A two-dimensional donor with Rashba and Dresselhaus couplings, in an in-plane Zeeman field

In effective atomic units, H = ½p² + 1.75σ_xp_y − 1.25σ_yp_x − σ_x − 1/r, with Pauli matrices σ. The Rashba and Dresselhaus constants are 1.5 and 0.25, with x along [110]. Enclose E, the lowest level with even parity under x → −x combined with σ_x, in the 2D continuum.

Bounds, including intermediate ones, are rounded outwards (lower ones down, upper ones up). Gaps and percentages come from the printed numbers.

Without the attraction, H₀ has the lowest band ½p² − √((1.75p_y − 1)² + (1.25p_x)²). At its minimum the spin lies along the field, and the energy is E₀ = −1.75²/2 − 1 = −81/32. Below, a label (m, spin) stands for its normalized projection on the mirror sector, so that m = 0 with ↑ has the spinor (|↑⟩ + |↓⟩)/√2.

Absorbing the coupling into a matrix gauge field costs at most (1.5625 + 3.0625)/2, so the diamagnetic inequality gives E ≥ −2 − 2.3125 − 1 = −5.3125. Giving 0.265p² to the attraction puts its lowest level in this sector, n = 1/2, at −2/0.53. Then the band of H₀ − 0.265p² starts at −1.75²/0.94 − 1 ≥ −4.258. Together, E ≥ −8.032. From above, the trial function e^(−λr) with n, m, spin = 1/2, 0, ↑ has ⟨H⟩ = 0.5λ² − 2λ − 1, and λ = 2 gives E ≤ −3.

To prove E ≥ ε, show that H − ε has no negative eigenvalue. For a share t of the kinetic energy, write H − ε = [t(p² + λ²)/2 − 1/r] + W. The bracket is diagonal in the Sturmians, which are Coulomb functions with the common exponent λ and ⟨1/r⟩ = 1. Its entries are tλn − 1, with n = radial nodes + |m| + ½, so only the first few are negative. If W ≥ 0, then W ≥ WP(PWP)⁻¹PW for any projector P (Aronszajn), and with P on a few Sturmians that leaves a finite matrix. For one function φ, with w = ⟨s, Wφ⟩ on each Sturmian s, the determinant changes sign, so that one negative eigenvalue is lifted, if ⟨φ, Wφ⟩ + Σw²/(tλn − 1) < 0. Sturmians left out of a table have w = 0.

Take t = 0.43, λ = 3 and ε = −5.63. Then the band of H₀ − 0.215p² starts at −1.75²/1.14 − 1 ≥ −3.68641. That is at least ε + tλ²/2 = −3.695, so W ≥ 0. For the single Sturmian φ with n, m, spin = 1/2, 0, ↑,
  Wφ = [0.855/r + 1.13 + 1.75σ_xp_y − 1.25σ_yp_x − σ_x]φ.
The table has each operator's element between s and φ at λ = 1. By scaling, w is their sum with the weights 1.13/3 ≈ 0.37667, 1.75, −1.25 and −1/3 ≈ −0.33333, plus 0.855 for s = φ.
s (n, m, spin) | overlap | σ_xp_y | σ_yp_x | σ_x | w | tλn − 1 | w²/(tλn − 1)
1/2, 0, ↑ | 1/2 | 0 | 0 | 1/2 | 0.8767 | −0.355 | −2.165
3/2, 0, ↑ | −1/2 | 0 | 0 | −1/2 | −0.02167 | 0.935 | 5.0e-4
3/2, 1, ↑ | 0 | √2/4 | √2/4 | 0 | 0.1768 | 0.935 | 0.03343
3/2, 1, ↓ | 0 | √2/4 | −√2/4 | 0 | 1.061 | 0.935 | 1.204
The last column and ⟨φ, Wφ⟩ = 0.8767 add up to −0.050 < 0. That lifts the bracket's only negative entry, so E ≥ −5.63.

A mixture φ = Σ c·s does better, at t = 0.35, λ = 3 and ε = −4.99. Then the band of H₀ − 0.175p² starts at −1.75²/1.3 − 1 = −349/104. That covers ε + tλ²/2 = −3.415. With ⟨X⟩ for ⟨s, Xφ⟩ at λ = 3,
  w = ⟨s, Wφ⟩ = 1.95·n·c + 0.49⟨1⟩ + 1.75⟨σ_xp_y⟩ − 1.25⟨σ_yp_x⟩ − ⟨σ_x⟩.
s (n, m, spin) | c | ⟨1⟩ | ⟨σ_xp_y⟩ | ⟨σ_yp_x⟩ | ⟨σ_x⟩ | w | tλn − 1 | w²/(tλn − 1)
1/2, 0, ↑ | 15 | 2.500 | −1.768 | 1.061 | 2.500 | 8.930 | −0.475 | −167.9
3/2, 0, ↑ | 0 | −2.500 | 0 | 0 | −2.500 | 1.275 | 0.575 | 2.827
3/2, 1, ↑ | −1 | −0.5000 | 5.303 | 5.303 | −2.000 | 1.482 | 0.575 | 3.820
3/2, 1, ↓ | −4 | −2.000 | 5.303 | −5.303 | −0.5000 | 3.729 | 0.575 | 24.18
5/2, 0, ↑ | 0 | 0 | 1.768 | −1.061 | 0 | 4.420 | 1.625 | 12.02
5/2, 1, ↑ | 0 | 0.2887 | 0 | 0 | 1.155 | −1.014 | 1.625 | 0.63
5/2, 1, ↓ | 0 | 1.1547 | 0 | 0 | 0.28868 | 0.2771 | 1.625 | 0.047
5/2, 2, ↑ | 0 | 0 | −3.464 | −3.464 | 0 | −1.732 | 1.625 | 1.846
5/2, 2, ↓ | 0 | 0 | −0.8660 | 0.8660 | 0 | −2.598 | 1.625 | 4.154
Here Σ cw = 117.6 and the last column sums to −118.4. Their total is negative, so E ≥ −4.99.

Now P takes all Sturmians with n ≤ N. The upper bound is Rayleigh–Ritz's in the same shells, with its own λ, and both are checked in interval arithmetic.
N | functions | λ | t | lower | upper | gap/binding | seconds, given λ
1/2 | 1 | 3 | 0.43 | −5.63 | −3.0 | 1.1 | 0.01
3/2 | 4 | 3 | 0.35 | −4.96 | −4.62 | 0.15 | 0.009
5/2 | 9 | 3 | 0.339 | −4.846 | −4.792 | 0.024 | 0.01
9/2 | 25 | 3 | 0.337 | −4.82637 | −4.82532 | 4.6e-4 | 0.01
13/2 | 49 | 3 | 0.336 | −4.8260225 | −4.826003 | 8.5e-6 | 0.02
19/2 | 100 | 3 | 0.33 | −4.826016072 | −4.826016022 | 2.2e-8 | 0.02
The binding energy obeys 2.294766022 ≤ E₀ − E ≤ 2.294766072, and relative gaps use its lower end. The earlier lower bounds fall short of the best upper one by 21% (diamagnetic inequality), 140% (shared kinetic energy), 35% (one-function projection) and 7.1% (mixture).

Perturbation theory from −2 adds −1 at first order, and −2.3125 (|m| = 1) at second order. Its total, −5.313, is below the best lower bound by 21% of the binding energy.

Keeping only the lowest angular momenta, at N = 9/2 and the same λ, with t searched afresh:
max abs(m) | its weight in ψ at N = 19/2 (uncertified) | lower | upper
0 | 0.6993 | −5.54 | −2.9
1 | 0.2771 | −4.886 | −4.732
2 | 0.0212 | −4.8323 | −4.814
3 | 0.0023 | −4.82664 | −4.8246

The best Ritz function's moments (uncertified), with the first trial's in brackets, are ⟨1/r⟩ ≈ 4.35 (4.00), ⟨r⟩ ≈ 0.448 (0.500), ⟨σ_xp_y⟩ ≈ −1.59 (0), ⟨σ_yp_x⟩ ≈ 0.528 (0) and ⟨σ_x⟩ ≈ 0.928 (1.00).

Other levels, bounded the same way:
sector | level | lower | upper | level − E ≥ | ≤
odd mirror parity | 1 | −3.2410 | −3.2409 | 1.5850 | 1.5852

The sector's lowest level of H + gσ_x is concave in g, and its slope is the mean ⟨σ_x⟩. So the chords between lower bounds at ±g and E ≤ −4.826016022 enclose that mean.
g | lower at g | lower at −g | mean ≥ | ≤
0.3 | −4.549656212 | −5.106076156 | 0.921 | 0.934
0.03 | −4.798196189 | −4.853872609 | 0.9273 | 0.9286
0.003 | −4.823232418 | −4.828800094 | 0.92786 | 0.92803